The size of the ground state of an algebraic well, from energies alone

In the continuum in three dimensions, H = −∇² + V(r) (ħ = 1, mass ½), with V(r) = −4/(1 + r²)^(3/2). Without its wavefunction, bound the ground state's kinetic energy ⟨T⟩, ⟨r²⟩, ⟨1/r⟩, the probability P of r < 4, and the polarizability α, defined by the second-order shift −½αF² under a potential Fz. Each gap is relative to the middle of its interval.

Bounds are rounded outwards (lower ones down, upper ones up), and the least transition energy Δ is rounded down. Gaps and other percentages come from the printed numbers.

Validated node counts give −0.2444736 < E < −0.2444735 for the ground state, and find no p level below the threshold 0. So every dipole transition costs at least Δ = 0.244473. The Thomas–Reiche–Kuhn sum Σ(Eₙ − E)|⟨n|z|0⟩|² = 1 then gives ⟨r²⟩ ≤ 3/Δ ≤ 12.272 and ⟨T⟩ ≥ 3Δ/4 ≥ 0.18335 (Bertlmann–Martin).

For any f, the ground-state energy E(δ) of H + δf is concave in δ, with slope ⟨f⟩ at 0. So ⟨f⟩ lies between (E(δ) − E)/δ and (E − E(−δ))/δ, which need only lower bounds on E(±δ) and the upper bound on E. A numerical wavefunction was used to choose the size of δ, but any δ gives valid bounds.

For f = T, which changes the mass:
δ | E(δ) above | lower | E(−δ) above | upper | gap
0.05 | −0.217261 | 0.544 | −0.274554 | 0.602 | 10%
0.01 | −0.238811 | 0.566 | −0.250251 | 0.578 | 2.1%
0.002 | −0.2433320 | 0.5707 | −0.2456198 | 0.5732 | 0.44%

For f = r², H − δf is unbounded below, which gives no upper bound:
δ | E(δ) above | lower
0.005 | −0.219958 | 4.90
0.001 | −0.239203 | 5.27
0.0002 | −0.2433979 | 5.378

For f = 1/r:
δ | E(δ) above | lower | E(−δ) above | upper | gap
0.05 | −0.207547 | 0.738 | −0.282628 | 0.764 | 3.5%
0.01 | −0.2369885 | 0.7485 | −0.2520078 | 0.7535 | 0.67%
0.002 | −0.2429726 | 0.7504 | −0.2459765 | 0.7515 | 0.15%

For P, f is 1 inside r = 4 and 0 outside:
δ | E(δ) above | lower | E(−δ) above | upper | gap
0.02 | −0.2258655 | 0.9304 | −0.2631738 | 0.9351 | 0.50%
0.004 | −0.2407442 | 0.93232 | −0.2482066 | 0.93328 | 0.10%
0.0008 | −0.2437274 | 0.93262 | −0.2452199 | 0.93300 | 0.041%

From ⟨T⟩ ≤ 0.5732, Heisenberg's inequality gives ⟨r²⟩ ≥ 2.25/⟨T⟩ ≥ 3.9253, and its Coulomb version gives ⟨1/r⟩ ≤ √⟨T⟩ ≤ 0.75710. The first is exact for a Gaussian and the second for an exponential. At the uncertified true values, ⟨T⟩ ≈ 0.57195, ⟨r²⟩ ≈ 5.4093 and ⟨1/r⟩ ≈ 0.75097, these two inequalities miss by 27% and 0.71%, while the sum rule misses ⟨r²⟩ by 127% and ⟨T⟩ by 68%.

Altogether 5.378 ≤ ⟨r²⟩ ≤ 12.272. Since α = 2Σ|⟨n|z|0⟩|²/(Eₙ − E), Cauchy–Schwarz with the sum rule gives α ≥ ⟨r²⟩²/4.5 ≥ 6 (Kirkwood), and replacing each denominator by Δ gives α ≤ 2⟨r²⟩/(3Δ) ≤ 34.

The same steps for other parameters, each with its own small δ:
- V = −20/(1 + r²)^(3/2) has Δ = 5.2664 and 3.949 ≤ ⟨T⟩ ≤ 4.304, so 0.5227 ≤ ⟨r²⟩ ≤ 0.5697, which miss the uncertified 0.54580 by 4.2% and 4.4%. Concavity gives ⟨r²⟩ ≥ 0.5442, so 0.0658 ≤ α ≤ 0.0722.
- V = −100/(1 + r²)^(3/2) has Δ = 18.498 and 13.87 ≤ ⟨T⟩ ≤ 14.07, so 0.1599 ≤ ⟨r²⟩ ≤ 0.1622, which miss the uncertified 0.16140 by 0.93% and 0.50%. Concavity gives ⟨r²⟩ ≥ 0.1611, so 0.00576 ≤ α ≤ 0.00585.